One electron on the bare nuclei of C₅H₃F (SMILES C#CC(F)C#C)

The 9 nuclei of C₅H₃F are fixed by this idealized Z-matrix, in bohr and degrees:
C1
C2 C1 2.25
C3 C2 2.8 C1 180
F4 C3 2.6 C2 108
C5 C3 2.8 C2 114 F4 120
C6 C5 2.25 C3 180
H7 C1 2 C2 180
H8 C3 2.05 C2 110 F4 −115
H9 C6 2 C5 180
One nonrelativistic electron in ℝ³ has H = −½Δ − Σ Zᵢ/rᵢ in atomic units. We enclose the deepest levels of this ion, C₅H₃F⁴¹⁺.

Bounds are rounded outwards (lower ones down, upper ones up). Percentages come from the printed numbers.

Near a nucleus Z, the other 8 attract by Φ + U₁ + U₂ + …, where the multipole Uₗ has the angular mean square (Mₗrˡ)²/(2l+1), so M₁ is the field. Its 1s level should be near e = −Z²/2 − Φ. Distances are shown rounded, but all sums use them unrounded.
C1: Φ = 6/2.25 + 6/5.05 + 9/6.35 + 6/6.70 + 6/8.47 + 1/2 + 1/6.07 + 1/10.2 ≈ 7.638, so e ≈ −25.638. The fields, 1.2 from C2, 0.25 from H7, 0.24 from C3, 0.22 from F4 and 4 more, combine to M₁ = 1.61; M₂ = 0.751 and M₃ = 0.187.
C2: Φ = 6/2.25 + 6/2.8 + 9/4.37 + 6/4.70 + 6/6.70 + 1/4.25 + 1/3.996 + 1/8.58 ≈ 9.644, so e ≈ −27.644. The fields, 1.2 from C1, 0.77 from C3, 0.47 from F4, 0.27 from C5 and 4 more, combine to M₁ = 0.379; M₂ = 0.920 and M₃ = 0.133.
C3: Φ = 2×6/5.05 + 2×6/2.8 + 9/2.6 + 2×1/7.05 + 1/2.05 ≈ 10.895, so e ≈ −28.895. The fields, 1.3 from F4, 0.77 from C2, 0.77 from C5, 0.24 from H8 and 4 more, combine to M₁ = 0.936; M₂ = 0.319 and M₃ = 0.355.
F4: Φ = 2×6/6.35 + 2×6/4.37 + 6/2.6 + 2×1/8.23 + 1/3.72 ≈ 7.454, so e ≈ −47.954. The fields, 0.89 from C3, 0.31 from C5, 0.31 from C2, 0.15 from C6 and 4 more, combine to M₁ = 1.68; M₂ = 0.429 and M₃ = 0.133.
C5: Φ = 6/6.70 + 6/4.70 + 6/2.8 + 9/4.37 + 6/2.25 + 1/8.58 + 1/4.01 + 1/4.25 ≈ 9.644, so e ≈ −27.644. The fields, 1.2 from C6, 0.77 from C3, 0.47 from F4, 0.27 from C2 and 4 more, combine to M₁ = 0.379; M₂ = 0.920 and M₃ = 0.133.
C6: Φ = 6/8.47 + 6/6.70 + 6/5.05 + 9/6.35 + 6/2.25 + 1/10.2 + 1/6.08 + 1/2 ≈ 7.638, so e ≈ −25.638. The fields, 1.2 from C5, 0.25 from H9, 0.24 from C3, 0.22 from F4 and 4 more, combine to M₁ = 1.61; M₂ = 0.751 and M₃ = 0.187.

Cutting space into disjoint balls and their exterior, with Neumann conditions, lowers every level. For a nucleus alone in a ball of radius d, the slopes of hydrogen's regular s and p solutions at Zd give floors, in units of Z²: F (d = 1.2) has its first two levels above −0.501×81 and −0.136×81; C (d = 0.9) has its first two levels above −0.504×36 and −0.183×36; H (d = 0.6) has no level under −2.557. In C3's ball the others attract by at most Σ Z/(distance − 0.9) ≈ 2×6/4.15 + 2×6/1.9 + 9/1.7 + 2×1/6.15 + 1/1.15, which rounds up to 15.7. The exterior's potential is harmonic, so it is lowest on some ball's surface. For each ball, here are that attraction, the floors under its first two levels, and the floor under the potential on its surface.
ball | others | first | second | surface
C1, C6 | 10.6 | −28.8 | −17.2 | −17.3
C2, C5 | 13.6 | −31.8 | −20.2 | −20.3
C3 | 15.7 | −33.9 | −22.3 | −22.4
F4 | 11.1 | −51.7 | −22.2 | −18.6
H8 (the worst H) | 13.1 | −15.7 | – | −14.8
So at most 6 levels lie under ρ = −22.4, set by C3's surface, and the ground energy is at least −51.7, against −882 for the united atom.

With that count, Temple's lower bound lies about σ²/(−22.4 − e) under the energy of a trial function with variance σ². A plain 1s has σ² ≈ M₁²/Z² + 9M₂²/2Z⁴ + 45M₃²/Z⁶. The factor 1 + Σ Uₗ(1/(lZ²) + r/((l+1)Z)), over l ≤ L, cancels those multipoles and gains about 9M₁²/4Z⁴ + 15M₂²/2Z⁶ + 525M₃²/8Z⁸.
C1: σ² ≈ 1.61²/36 + 0.751²/288 + 0.187²/1037 ≈ 0.074, and with every remainder bounded it is at most 0.075, costing 0.075/3.24 = 0.023. Polarizing gains 0.0045 + 9.1×10⁻⁵ + 1.4×10⁻⁶, and leaves σ² ≤ 0.0031, 0.00034, 0.00027 for L = 1, 2, 3.
C2: σ² ≈ 0.379²/36 + 0.920²/288 + 0.133²/1037 ≈ 0.0069, and with every remainder bounded it is at most 0.0072, costing 0.0072/5.24 = 0.0014. Polarizing gains 0.00025 + 0.00014 + 6.9×10⁻⁷, and leaves σ² ≤ 0.0031, 4.3×10⁻⁵, 2.9×10⁻⁵ for L = 1, 2, 3.
C3: σ² ≈ 0.936²/36 + 0.319²/288 + 0.355²/1037 ≈ 0.025, and with every remainder bounded it is at most 0.026, costing 0.026/6.50 = 0.0040. Polarizing gains 0.0015 + 1.6×10⁻⁵ + 4.9×10⁻⁶, and leaves σ² ≤ 0.00052, 0.00019, 3.8×10⁻⁵ for L = 1, 2, 3.
F4: σ² ≈ 1.68²/81 + 0.429²/1458 + 0.133²/11810 ≈ 0.035, and with every remainder bounded it is at most 0.035, costing 0.035/25.6 = 0.0014. Polarizing gains 0.00097 + 2.6×10⁻⁶ + 2.7×10⁻⁸, and leaves σ² ≤ 0.00018, 9.3×10⁻⁶, 7.2×10⁻⁶ for L = 1, 2, 3.
C5: σ² ≈ 0.379²/36 + 0.920²/288 + 0.133²/1037 ≈ 0.0069, and with every remainder bounded it is at most 0.0072, costing 0.0072/5.24 = 0.0014. Polarizing gains 0.00025 + 0.00014 + 6.9×10⁻⁷, and leaves σ² ≤ 0.0031, 4.3×10⁻⁵, 2.9×10⁻⁵ for L = 1, 2, 3.
C6: σ² ≈ 1.61²/36 + 0.751²/288 + 0.187²/1037 ≈ 0.074, and with every remainder bounded it is at most 0.075, costing 0.075/3.24 = 0.023. Polarizing gains 0.0045 + 9.1×10⁻⁵ + 1.4×10⁻⁶, and leaves σ² ≤ 0.0031, 0.00034, 0.00027 for L = 1, 2, 3.

Lehmann's method treats the 6 functions together: if (H−λ)(H−ρ) is negative on the span of m of them, m levels lie between λ and ρ. Terms between sites are bounded by Cauchy–Schwarz. This and Ritz's upper bounds take 0.7 s of interval arithmetic. The table has each level's enclosure without polarization, its widths before rounding as L grows, and the best enclosure.
level | near | L=0 | widths at L=1, 2, 3 | best | width/Φ
1 | F4 | [−47.9552, −47.9537] | 7×10⁻⁶, 3×10⁻⁷, 2×10⁻⁷ | [−47.9547145, −47.9547141] | 5×10⁻⁶%
2 | C3 | [−28.8989, −28.8949] | 8×10⁻⁵, 3×10⁻⁵, 6×10⁻⁶ | [−28.896530, −28.896522] | 7×10⁻⁵%
3 | C2 | [−27.6459, −27.6444] | 0.0006, 1×10⁻⁵, 7×10⁻⁶ | [−27.644892, −27.644884] | 8×10⁻⁵%
4 | C5 | [−27.6451, −27.6437] | 0.0006, 1×10⁻⁵, 7×10⁻⁶ | [−27.644113, −27.644104] | 9×10⁻⁵%
5 | C1 | [−25.662, −25.638] | 0.0009, 0.0001, 8×10⁻⁵ | [−25.64302, −25.64292] | 0.001%
6 | C6 | [−25.661, −25.637] | 0.0009, 0.0001, 8×10⁻⁵ | [−25.64263, −25.64254] | 0.001%

Only the rounding of the Z-matrix makes Φ differ within {C1, C6} and {C2, C5}, which symmetry would make equivalent. The C levels spread over at least 3.25, from C3 up to C6. To more digits C6's e is in [−25.6379207, −25.6379206], so level 6 lies between 0.00461 and 0.00471 below it. The balls' −51.7 was 7.8% too low.